A moment hierarchy for spins 5/2 on a ring of 8 linked triangles

All 24 sites have spin s = 5/2. H = Σ J Sᵢ·Sⱼ over 32 bonds:
J = 1 on the path 1–2–…–24, 1–3, 1–24, 4–6, 7–9, 10–12, 13–15, 16–18, 19–21, 22–24
It has 4.7×10¹⁸ states and 16 site symmetries. Enclose its ground-state energy E₀.

Bounds are rounded outwards (lower ones down, upper ones up). Gaps and percentages come from the printed bounds.

Luttinger–Tisza. As a matrix, J + diag(μ) ⪰ 0 for μ = 2 on {1,3,4,6,7,9,10,12,13,15,16,18,19,21,22,24} and 1 on {2,5,8,11,14,17,20,23}. Then H + ½Σ μSᵢ² is a sum of squares, and E₀ ≥ −½Σ μ s(s+1) = −½(16×2×8.75 + 8×1×8.75) ≥ −175.00. With s² instead, unentangled states have ⟨H⟩ ≥ −125.00.

Or split H into solvable pieces and their symmetry images, and add up the minima. S(A) sums the spins on the sites A:
  0.5 S(1,2,3)² ≥ 0.5×(1/2)×(3/2) = 0.375 [8 images]
  S₁·S₂₄ ≥ −(5/2)×(5/2 + 1) = −8.75; likewise S₃·S₄, S₆·S₇, S₉·S₁₀, S₁₂·S₁₃, S₁₅·S₁₆, S₁₈·S₁₉ and S₂₁·S₂₂
Subtract the squares' s(s+1) terms, 12×8.75 = 105. So E₀ ≥ 8×0.375 − 8×8.75 − 105 = −172. Luttinger–Tisza's optimum would make 0.5 S(1,2,3)² ≈ 0.00, below its minimum.

Matrix-product states of spin 0 keeping 10, 30, 100 and 300 multiplets (95 s) certify E₀ ≤ −146.60, −148.26, −148.53 and −148.58. From below, minimize ⟨H⟩ over moments that obey ⟨O†O⟩ ≥ 0 for O in a growing span of operators, and two commutator conditions that any ground state meets. Quadratics are Sᵢ·Sⱼ, Sᵢ×Sⱼ and the symmetric traceless tensors SᵢᵃSⱼᵇ (also with i = j). Gaps are relative to the best trial energy, −148.58:
  the identity and the 24 spins, which is Luttinger–Tisza with the best μ (24 moments, <0.1 s): E₀ ≥ −175.00, gap 18%
  + quadratics on the 32 bonds (203 moments, 0.1 s): E₀ ≥ −152.14, gap 2.4%
  + quadratics on 64 pairs within distance 2 (499 moments, 0.5 s): E₀ ≥ −151.29, gap 1.8%
  + quadratics on all 276 pairs (2532 moments, 34 s): E₀ ≥ −150.97, gap 1.6%
  + ⟨[H, Sᵢ·Sⱼ×Sₖ]⟩ = 0 (2532 moments, 41 s): E₀ ≥ −150.94, gap 1.6%
  + ⟨[O†, [H, O]]⟩ ≥ 0 (2532 moments, 80 s): E₀ ≥ −150.75, gap 1.5%
  + Sᵢ(Sⱼ·Sₖ) and Sᵢ·Sⱼ×Sₖ on connected sites (3764 moments, 99 s): E₀ ≥ −149.74, gap 0.78%
So −6.240 ≤ E₀/24 ≤ −6.190. Entanglement gains at least −125 + 148.58 = 23.58, and the enclosure's width, 1.16, is 4.9% of that.

The quadratics gain 24.03 in reaching −150.97. That bound falls to −152.23 (5% of the gain lost) without Sᵢ·Sⱼ, falls to −171.18 (84% of the gain lost) without Sᵢ×Sⱼ and barely changes without the tensors.

Uncertified mean ⟨Sᵢ·Sⱼ⟩ in the last relaxation (trial state in brackets), for 136 of the 276 pairs:
  distance 1: −4.42 (−4.38) on 16 pairs like 1–2, −2.74 (−2.69) on 8 pairs like 1–3, −7.13 (−7.12) on 8 pairs like 1–24
  distance 2: 2.22 (2.17) on 16 pairs like 1–4, 3.31 (3.29) on 16 pairs like 1–23
  distance 3: −0.70 (0.33) on 16 pairs like 1–5, −1.21 (−2.16) on 8 pairs like 1–6
  distance 4: 1.14 (2.06) on 16 pairs like 1–7
  distance 5: 0.12 (−0.80) on 16 pairs like 1–8
  distance 6: 1.11 (1.13) on 16 pairs like 1–10
The pieces' gap of 16% arises as the trial state's unrounded correlations give 0.5 S(1,2,3)² ≈ 1.7 against 0.375 and S₁·S₂₄ ≈ −7.1 against −8.75.

With ⟨H⟩ at most the trial energy, quadratics and commutators certify that in any ground state ⟨Sᵢ·Sⱼ⟩, averaged over the 8 pairs like 1–3, is in [−4.6, −0.52], out of [−8.75, 6.25]. Likewise S(S+1) ≤ 35.4, so the total spin is at most 5.